Four protons and seven neutrons in the 0f7/2 shell with a Gaussian force: bounds on the lowest I = 15/2, T = 3/2 level

Four protons and seven neutrons occupy one j = 7/2 orbit, a finite basis of 16 states, as in the simplest model of ⁵¹Cr on a ⁴⁰Ca core. In MeV,
H = −2 n₀ − 1.36 n₁ − 1.25 n₂ − 1.3 n₃ − 0.66 n₄ − 1.33 n₅ − 0.38 n₆ − 2.65 n₇,
where n_J counts the pairs of angular momentum J = 0, …, 7 (isospin 1 for even J, 0 for odd). The pair energies come, scaled and rounded, from an attraction ∝ exp(−r²/μ²) that acts only in even partial waves, with μ = 1.5 in units of the oscillator length. Bound E, the lowest of the four levels with total spin I = 15/2 and isospin T = 3/2.

Bounds are rounded outwards (lower ones down, upper ones up), and the certificate's collected terms down. Gaps and percentages come from the printed numbers.

⟨H⟩ depends only on the mean n_J ≥ 0, so minimizing it under any conditions that every state obeys bounds E from below. There are 11·10/2 = 55 pairs, so E ≥ 55·(−2.65) = −145.75. Written as a sum over pairs, T² fixes Y = n₀ + n₂ + n₄ + n₆ at T(T + 1)/2 + 3·11·9/8 = 39. Likewise I² fixes X = 2 n₁ + 6 n₂ + 12 n₃ + 20 n₄ + 30 n₅ + 42 n₆ + 56 n₇ at I(I + 1) + 11·9·j(j + 1) = 255/4 + 6237/4 = 1623. These sum rules give −92.36, at n₀ = 911/42, n₆ = 727/42 and n₇ = 16.

The square of the rank-k multipole operator (k = 2, …, 7) can't be negative. Recoupled into pairs, it is G_k = 11 + 2 Σ R_k(J) n_J ≥ 0, with R_k(J) = −8(−1)^J{7/2 7/2 J; 7/2 7/2 k} (a 6j symbol). The isovector one (k ≥ 1) is G′_k = 33 + 2 (Σ_(J even) − 3 Σ_(J odd)) R_k(J) n_J ≥ 0. The five holes form pairs too. In a channel of w = 2J + 1 (singlet) or 3(2J + 1) (triplet) states, reordering the operators counts h_J = n_J + w(1 − 2·11/16) ≥ 0 of them, so n₀ ≥ 9/8, n₁ ≥ 9/8, n₂ ≥ 45/8, n₃ ≥ 21/8, n₄ ≥ 81/8, n₅ ≥ 33/8, n₆ ≥ 117/8 and n₇ ≥ 45/8. The SO(5) quasi-spin Casimir gives n₀ = [(11 − v)(11 − v)/4 + t(t + 1) − 15/4]/8 at seniority v and reduced isospin t. State counting allows (v, t) = (3, 3/2), (3, 1/2) and (5, 3/2), with n₀ = 2, 13/8 and 9/8, so n₀ ≤ 2.

Of these 22 inequalities the minimum violates 13. Each step imposes the violated one that raises the bound most. Only the closest runners-up are named, and bounds come from the unrounded minima.
1. G₇ = 11 − (12870 n₀ − 10010 n₁ + 6006 n₂ − 2730 n₃ + 910 n₄ − 210 n₅ + 30 n₆ − 2 n₇)/6435 is −32.5 there. Imposing G₇ ≥ 0 gives E ≥ −72.05, at n₀ ≈ 2.98, n₄ ≈ 35.73, n₆ ≈ 0.296 and n₇ = 16. In its place, G′₁ (which was −74) would give −74.29, n₀ ≤ 2 would give −80.45 and G′₃ (which was −49) would give −80.92.
2. G′₂ = 33 + (210 n₀ − 510 n₁ + 98 n₂ − 30 n₃ − 70 n₄ + 330 n₅ − 70 n₆ − 294 n₇)/105 is −29.9 there. Imposing G′₂ ≥ 0 gives E ≥ −65.55, at n₂ ≈ 8.45, n₄ ≈ 22.76, n₅ ≈ 4.09, n₆ ≈ 7.80 and n₇ ≈ 11.91. In its place, n₅ ≥ 33/8 would give −65.74, G′₁ (which was −74) would give −67.79 and n₃ ≥ 21/8 would give −68.18.
3. G′₁ = 33 − (126 n₀ − 354 n₁ + 102 n₂ − 234 n₃ + 46 n₄ − 18 n₅ − 42 n₆ + 294 n₇)/63 is −46.5 there. Imposing G′₁ ≥ 0 gives E ≥ −63.97, at n₀ ≈ 1.13, n₁ ≈ 3.95, n₂ ≈ 15.95, n₅ ≈ 2.93, n₆ ≈ 21.92 and n₇ ≈ 9.12. In its place, n₃ ≥ 21/8 would give −64.20.
4. G₃ = 11 − (462 n₀ + 286 n₁ + 22 n₂ − 186 n₃ − 202 n₄ + 6 n₅ + 238 n₆ − 98 n₇)/231 is −16.5 there. Imposing G₃ ≥ 0 gives E ≥ −62.45, at n₁ ≈ 0.704, n₂ ≈ 14.78, n₃ ≈ 5.55, n₄ ≈ 4.07, n₅ ≈ 0.278, n₆ ≈ 20.15 and n₇ ≈ 9.47. In its place, n₅ ≥ 33/8 would give −62.99.
5. Imposing n₅ ≥ 33/8 gives E ≥ −61.23, at n₀ ≈ 6.04, n₁ ≈ 1.57, n₃ ≈ 2.22, n₄ ≈ 16.73, n₅ = 33/8, n₆ ≈ 16.24 and n₇ ≈ 8.09. In its place, G′₃ (which was −8.4) would give −62.23.
6. Imposing n₀ ≤ 2 gives E ≥ −60.38, at n₀ = 2, n₁ = 95/96, n₂ ≈ 9.08, n₃ ≈ 2.93, n₄ ≈ 9.57, n₅ = 33/8, n₆ ≈ 18.35 and n₇ ≈ 7.96. In its place, G₅ (which was −17) would give −60.61.
7. Imposing n₄ ≥ 81/8 gives E ≥ −60.36, at n₀ = 2, n₁ ≈ 1.34, n₂ ≈ 8.74, n₃ ≈ 2.50, n₄ = 81/8, n₅ = 33/8, n₆ ≈ 18.13 and n₇ ≈ 8.04. In its place, n₁ ≥ 9/8 would give −60.37.
8. Imposing n₃ ≥ 21/8 gives E ≥ −60.33, at n₀ = 2, n₁ ≈ 1.2350, n₂ ≈ 8.7448, n₃ = 21/8, n₄ = 81/8, n₅ = 33/8, n₆ ≈ 18.1302 and n₇ ≈ 8.0150.
Now all 22 hold, and G₇, G′₂ and G₃ are no longer tight. For a certificate, subtract the conditions with rounded multipliers, collect terms, and give all 55 pairs the lowest coefficient:
H ≥ H − 0.18922 G′₁ − 0.69889 h₅ − 0.605 (2 − n₀) − 0.25167 h₄ − 0.29889 h₃ − 1.431 (Y − 39) − 0.012153 (X − 1623)
≥ 74.2947 − 2.4476 n₀ − 2.4476 n₁ − 2.4476 n₂ − 2.4476 n₃ − 2.4476 n₄ − 2.4476 n₅ − 2.4476 n₆ − 2.4476 n₇
≥ 74.2947 − 55·2.4476 ≥ −60.33.
Leaving out one group at a time, the linear program falls to −61.68 without the hole pairs, to −60.61 without seniority and to −60.61 without the G′_k, and can spare the even-rank G_k or the odd-rank G_k.

Trial states in this sector bound E from above. One of greatest G₂, with n_J ≈ 1.61, 1.53, 7.40, 2.74, 11.78, 4.40, 18.21, 7.32, gives E ≤ −58.06. The best I = 15/2, T = 3/2 vector in 12 determinants (20 ms), with n_J ≈ 1.60, 1.52, 7.37, 2.74, 11.90, 4.40, 18.14, 7.34, gives E ≤ −58.08. The best vector's excess of 2.25 MeV over −60.33 comes from the certificate's terms (multiplier times value in the unrounded state), led by 0.18922·6.97 for G′₁ (59%), 0.25167·1.77 for h₄ (20%), 0.605·0.400 for (2 − n₀) (11%) and 0.69889·0.275 for h₅ (9%).

For O of the form a†a†a† (T1) or a†a†a (T2), the three-body terms of O†O + OO† ≥ 0 cancel, which leaves 37 matrix conditions on the n_J, of size ≤ 8. Step 8 violates eight, above all T2 at rank 1/2 and isospin 1/2. That one implies −103 n₀ − 54 n₁ − 10 n₂ + 57 n₃ + 125 n₄ + 15 n₅ − 85 n₆ + 38 n₇ ≥ 0, where step 8 has −120, and this cut alone gives −60.14. With all 37, a minimum (uncertified) has n_J ≈ 2.00, 1.38, 7.63, 2.77, 11.31, 4.13, 18.07, 7.72.
conditions | E ≥ | gap | time
sum rules | −92.36 | 2431% | <1 ms
linear program | −60.33 | 160% | 3 ms
+ T1 | −60.33 | 160% | 30 ms
+ T2 | −59.30 | 87% | 70 ms
Gaps to the upper bound are shares of the 1.41 MeV of binding below −56.67, the mean energy of all T = 3/2 states. So −59.30 ≤ E ≤ −58.08 MeV, with the lower bound from the T2 row, whose own certificate isn't printed.

Nearby spins have these numbers of levels, two lower bounds and upper bound.
I | levels | linear program | + T1, T2 | E ≤
7/2 | 6 | −60.91 | −60.02 | −59.04
9/2 | 6 | −60.80 | −59.74 | −58.33
11/2 | 6 | −60.67 | −59.62 | −58.37
13/2 | 5 | −60.28 | −59.32 | −57.80
15/2 | 4 | −60.33 | −59.30 | −58.08
17/2 | 3 | −59.89 | −58.93 | −57.50
19/2 | 2 | −59.51 | −58.62 | −57.41
21/2 | 1 | −58.70 | −57.81 | −56.24
The lowest T = 3/2 level lies at or below −59.04. Run on all 12 possible spins, listed or not, the linear program leaves I ≤ 19/2 for it, the least bound among the rest being −58.70 at I = 21/2. Adding T1 and T2 leaves I ≤ 15/2, the least bound among the rest being −58.93 at I = 17/2.